Weighted clusters for the SU(3) Heisenberg model on the NbO net

SU(3) spins, each with three colours, sit on the infinite NbO net (a cubic net of square-planar sites). Its 3D cell has three sites (A1 to A3), and A2(−1,−1,0) is A2 shifted by (−1,−1,0) cells. Each cell's six bonds are equivalent, with J = 1: A1–A2, A1–A2(−1,−1,0), A1–A3(−1,0,0), A1–A3(0,0,1), A2–A3, A2–A3(0,1,1).
H = Σ J Pᵢⱼ counts each bond once. Pᵢⱼ swaps two sites' colours. Bound the ground-state energy per site, e.

Bounds are rounded outwards (lower ones down, upper ones up), and a tiny safety margin can shift even round values. Unless stated otherwise, gaps and percentages come from the printed numbers.

Let p be the mean of ⟨P⟩ over the bonds. Then e = 2p. The contents of Young diagrams with at most three rows show 4p ≥ −2 on a four-arm star (A1, A2, A3(−1,0,0), A3(0,0,1), A2(−1,−1,0)). Multiplying by 0.5 gives e ≥ −1.0000.

Any state bounds e from above. These repeat a unit along the given cell vectors, perhaps with commuting or disjoint gates on top, so that interval arithmetic can evaluate them on the infinite lattice.
optimized unit | repeated by | e ≤
three unentangled spins | (1,0,0) (0,1,0) (0,0,1) | 10⁻⁶
one 9-site cluster | (1,1,−1) (1,0,1) (0,1,1) | −0.4506
one 9-site cluster joined by three 3-site gates | (1,1,−1) (1,0,1) (0,1,1) | −0.5453

For Anderson's cluster bound, spread one cell's total coupling, 6 for p, over the matching terms in a cluster, to make an operator W. Averaged over its symmetry copies, ⟨W⟩ = 3e in the ground state, so e ≥ λ/3 for its lowest eigenvalue λ. The weights can be tuned, and other terms added with weights that cancel over equivalent places, since neither changes that average. These are five of 24 clusters tried with tuned weights, each the best trade-off of bound and simplicity in its size range, except IV, picked as a weaker contrast:
I, A1 with its four neighbours: A1, A2, A3(−1,0,0), A3(0,0,1), A2(−1,−1,0)
II, A1 with its four neighbours and one further site: A1, A2(−1,−1,0), A2, A3(−1,0,0), A3(0,0,1), A1(−1,−1,0)
III, a bond with its six neighbours and one further site: A1, A2, A1(1,1,0), A3(−1,0,0), A3(0,0,1), A2(−1,−1,0), A3, A3(0,1,1), A1(−1,−1,0)
IV, A1 with its four neighbours and four further sites: A1, A2, A3(−1,0,0), A3(0,0,1), A2(−1,−1,0), A1(1,1,0), A1(−1,−1,0), A1(1,0,1), A1(−1,0,−1)
V, a bond with its six neighbours and three further sites: A1, A2, A1(1,1,0), A3(−1,0,0), A3(0,0,1), A2(−1,−1,0), A3, A3(0,1,1), A1(−1,−1,0), A3(−1,−1,0), A3(−1,0,1)

The table has certified lower bounds on e, with the number of free weights in brackets. The gap is from a row's best bound to the best trial state's energy, relative to 1.2120, that state's depth below the infinite-temperature energy 2/3.
cluster | sites | bonds | equal weights | tuned weights | added pair terms | added three-site terms | gap | seconds
I | 5 | 4 | −1.0001 | none free | none free | none free | 38% | <0.1
II | 6 | 5 | −1.1657 | −1.0001 (3) | −1.0001 (6) | −1.0001 (12) | 38% | 0.3
III | 9 | 8 | −1.1873 | −0.9716 (5) | −0.9478 (15) | −0.9247 (42) | 31% | 4
IV | 9 | 8 | −1.3471 | −1.0001 (1) | −1.0001 (2) | −0.9968 (4) | 37% | 1
V | 11 | 10 | −1.1289 | −0.9544 (3) | −0.9197 (9) | not run | 31% | 12
On V, tuned weights close 30% of the gap from −1.1289 and added pair terms 5.9%.

Number the sites of V from 1 to 11. Each row's terms share its weight evenly.
for | terms | equal weight | mean in a ground state of that W | tuned weight
p | 1–2, 1–6 | 1.2 | 0.018 | 2.5
p | 1–4, 1–5 | 1.2 | −0.920 | 0.8
p | 2–3, 6–9 | 1.2 | −0.519 | 0.9
p | 2–7, 2–8, 6–10, 6–11 | 2.4 | −0.700 | 1.8
Equal weights let p be −0.920 on 1–4 but 0.018 on the equivalent 1–2. Tuning gives these two terms the weights 0.40 and 1.3, and both means become −0.477 in a mixture of the tuned W's lowest states. For the Young diagrams [4,4,3], [5,3,3], [6,3,2], [7,2,2], [5,4,2], W's lowest levels are −2.8631, −2.8493, −2.7767, −2.7366, −2.7223, and no other sector goes below the least of them. With these rounded weights, interval Cholesky factorization proves W ≥ −2.8632, so e ≥ −0.9544.

That optimum still tells apart operators that the lattice makes equivalent. Added terms equalize the sets (a) and (b) in turn, each the best of up to four tried, using five of the six further free weights.
set | added terms | mean just before its turn | weight
(a) | P on 1–3, 1–9 | 0.427 | 0.116
(a) | P on 2–6 | 0.240 | 0.021
(a) | P on 4–5 | −1.000 | −0.041
(a) | P on 7–8, 10–11 | 0.000 | −0.096
(b) | P on 1–7, 1–8, 1–10, 1–11 | 0.370 | 0.231
(b) | P on 2–4, 2–5, 4–6, 5–6 | 0.343 | −0.032
(b) | P on 3–7, 3–8, 9–10, 9–11 | 0.340 | −0.199
The four earlier weights are now 2.247, 1.411, 0.791, 1.551. With this rounding, W ≥ −2.7595, so e ≥ −0.9199, a gain of 0.0345. With unrounded weights, the two steps bring 97% and 3% of the gain. The table's −0.9197 comes from a separate certificate, with all nine free weights tuned to seven decimals.

The best lower bound is the table's entry for V with added pair terms, whose certificate isn't printed. So −0.9197 ≤ e ≤ −0.5453, which is 0.5453 to 0.9197 below the unentangled state's 0. Diagonalizing 9 sites with periods (1,1,2) (1,0,0) (0,1,−1) gives an uncertified −0.8654.